Keeping one direction of a positive remainder for a cosh-type well in three-dimensional hyperbolic space

A particle in three-dimensional hyperbolic space of curvature −1 has H = −∇² + V with V = (1/4) cosh⁴r − 6 sech²r + 2 sech⁴r (ħ²/2m = 1), where r is the distance from a fixed point. E₀ is its lowest energy. Compare V with a solvable potential, then improve that bound by the Cauchy–Schwarz inequality.

Bounds are rounded outwards (lower ones down, upper ones up). Percentages come from the rounded numbers as printed.

The ground state has no node, so work among radial states. Here ∇²ψ = ψ″ + 2ψ′ coth r, with weight sinh²r. Put y = sech²r ∈ (0, 1], so that y′ = −2y tanh r, tanh²r = 1 − y and V = 1/(4y²) − 6y + 2y².

With the Pöschl–Teller potential V₀ = −143y/4, H₀ has levels eₙ = 1 − (9/2 − 2n)² for n < 9/4, and a continuum from 1. It has φ = (sech r)^(11/2) at energy e₀ = −77/4 and a gap Δ = 14 above it. The remainder P = V − V₀ − 45/4 is nonnegative,
  y²(V − V₀ − 45/4) = 1/4 − 45y²/4 + 119y³/4 + 2y⁴ = (y − 1/4)²(4 + 123y/4 + 2y²) + 5y/64 ≥ 0
and dropping it gives E₀ ≥ −77/4 + 45/4 = −8.

Keep instead P ≥ |Pφ⟩⟨Pφ|/⟨P⟩ and H₀ ≥ e₀ + Δ(1 − |φ⟩⟨φ|). Their sum exceeds e₀ by at least the lower eigenvalue δ of a 2 × 2 matrix on the span of φ and Pφ, with trace Δ + ⟨P²⟩/⟨P⟩ and determinant Δ⟨P⟩. Averaging over the normalized φ², ⟨yⁿ⁺¹⟩/⟨yⁿ⟩ = (2n + 9)/(2(n + 6)), so ⟨1/y⁴⟩ = 128/7, ⟨1/y²⟩ = 16/7, ⟨1/y⟩ = 10/7, ⟨y⟩ = 3/4, ⟨y²⟩ = 33/56, ⟨y³⟩ = 429/896 and ⟨y⁴⟩ = 715/1792. Then
  ⟨P⟩ = ⟨1/(4y²) − 45/4 + 119y/4 + 2y²⟩ = 4/7 − 45/4 + 357/16 + 33/28 = 205/16
  ⟨P²⟩ = ⟨1/(16y⁴) − 45/(8y²) + 119/(8y) + 2041/16 − 5355y/8 + 13441y²/16 + 119y³ + 4y⁴⟩ = 8/7 − 90/7 + 85/4 + 2041/16 − 16065/32 + 443553/896 + 7293/128 + 715/448 = 84527/448
  trace = 14 + (84527/448)/(205/16) = 164887/5740 and determinant = 1435/8
so E₀ ≥ −8 + δ = −8 + 164887/11480 − √((164887/11480)² − 1435/8) > 1.17. From above, φ itself gives E₀ ≤ −8 + 205/16 = 77/16 < 4.82.

Take ψ = (1 − y/2)φ with φ = (sech r)^(9/2), so that ψ′/φ = (13y/4 − 9/2) tanh r. Averaging over the normalized φ², ⟨yⁿ⁺¹⟩/⟨yⁿ⟩ = (2n + 7)/(2(n + 5)), so ⟨1/y²⟩ = 16/5, ⟨1/y⟩ = 8/5, ⟨y⟩ = 7/10, ⟨y²⟩ = 21/40, ⟨y³⟩ = 33/80 and ⟨y⁴⟩ = 429/1280. Then
  norm = ⟨1 − y + y²/4⟩ = 1 − 7/10 + 21/160 = 69/160
  kinetic = ⟨81/4 − 99y/2 + 637y²/16 − 169y³/16⟩ = 81/4 − 693/20 + 13377/640 − 5577/1280 = 549/256
  potential = ⟨1/(4y²) − 1/(4y) + 1/16 − 6y + 8y² − 7y³/2 + y⁴/2⟩ = 4/5 − 2/5 + 1/16 − 21/5 + 21/5 − 231/160 + 429/2560 = −2083/2560
and E₀ ≤ (549/256 − 2083/2560)/(69/160) = 3407/1104 < 3.09.

So 1.17 ≤ E₀ ≤ 3.09, a gap of 29% of the zero-point energy (6.54). Numerically (uncertified) E₀ ≈ 2.785. On the same scale the lower bounds −8.00 and 1.17 miss it by 165% and 25%, and the upper bounds 4.82 and 3.09 by 31% and 4.7%. The projection recovers 85% of what dropping P lost.